Gap of a deformed AKLT model on a decorated snub square lattice

Put a spin 5/2 on each vertex of degree 5 of the snub square lattice (the hubs), and 5 spins 1 along each edge. Ω is the valence-bond state with one spin-½ singlet on each bond, and with its amplitudes multiplied by √2 for each spin 1 in the state Sᶻ = 0. H sums, over neighbouring pairs, the projector on their states that never occur in Ω, which is its unique ground state. Bound the gap Δ on all large tori.

All bounds and ranges are rounded outwards (lower limits down, upper ones up). The percentage width comes from the printed bounds.

A star is a hub with ℓ sites on each leg. Its zero-energy states are labelled by a free spin ½ at the end of each leg. Their Gram matrix is the hub's symmetrizer, with each site multiplying its leg's σᶻ by 0 and σˣ, σʸ by −1/2. Normalized to mean 1, it has the eigenvalues
ℓ = 1: 7/10 (×10), 5/6 (×8), 1 (×2), 11/10 (×8), 5/3 (×2), 21/10 (×2)
ℓ = 2: 147/160 (×10), 23/24 (×8), 1 (×2), 83/80 (×8), 7/6 (×2), 201/160 (×2)

Neighbouring stars share 2ℓ − 5 sites. Let δ be the cosine of the least nonzero angle between their zero-energy spaces, which such Gram matrices determine. The projectors P on the stars' excited states obey {P,P′} ≥ −δ(P + P′), and other pairs commute. So ΣP has a gap of at least 1 − 5δ:
ℓ | shared sites b | (1/2)ᵇ, for comparison | δ ≤ | 1 − 5δ ≥ | seconds, including any work on the star's gap below
3 | 1 | 0.500 | 0.501 | −1.505 | 0.7
4 | 3 | 0.125 | 0.126 | 0.37 | 1
5 | 5 | 0.0313 | 0.0313 | 0.843 | 1

The star with ℓ = 1 can be diagonalized. Its lowest sectors:
Sᶻ | states | zero modes | next level ≥
1/2 | 216 | 10 | 0.0355
3/2 | 191 | 5 | 0.0507
5/2 | 147 | 1 | 0.1128
7/2 | 96 | 0 | 0.2954
9/2 | 51 | 0 | 0.9408
Longer legs are glued on one at a time, each sharing one site with the star. Parts with gaps e and e′, whose zero-energy spaces meet at cosine d, have a joint gap of at least [e + e′ − √((e − e′)² + 4ee′d²)]/2. A star's terms add up to at least eP, and no bond lies in more than two stars, so H ≥ (e/2)ΣP.
For ℓ = 4, a leg has e′ ≥ 0.3582. The steps have d ≤ 0.542, 0.534, 0.521, 0.506, 0.502 and leave e ≥ 0.0243, 0.017, 0.0122, 0.00899, 0.00668. So Δ ≥ 0.00668 × 0.37/2 ≥ 0.00123.
For ℓ = 5, a leg has e′ ≥ 0.2979. The steps have d ≤ 0.534, 0.527, 0.515, 0.501, 0.501 and leave e ≥ 0.0244, 0.0172, 0.0124, 0.00918, 0.00682. So Δ ≥ 0.00682 × 0.843/2 ≥ 0.00287.

Upper bound. Act on Ω with Σ(−1)ⁱuᵢOᵢ over the spins 1 of one edge, which by symmetry gives a state orthogonal to it. On that edge and its two hubs, Ω is an unknown mixture within 25 zero-energy states, so the trial energy lies between the extreme eigenvalues of a problem of that size:
O | u | trial energy
Sᶻ | 1, 1, 1, 1, 1 | 0.746 to 0.851
Sᶻ | 1, −1, 1, −1, 1 | 0.264 to 0.815
S⁺ | 1, 1, 1, 1, 1 | 0.252 to 0.336
S⁺ | 4, 4, 5, 4, 4 | 0.254 to 0.332

So the model is gapped, with 0.00287 ≤ Δ ≤ 0.332, a width of 99% of the upper bound.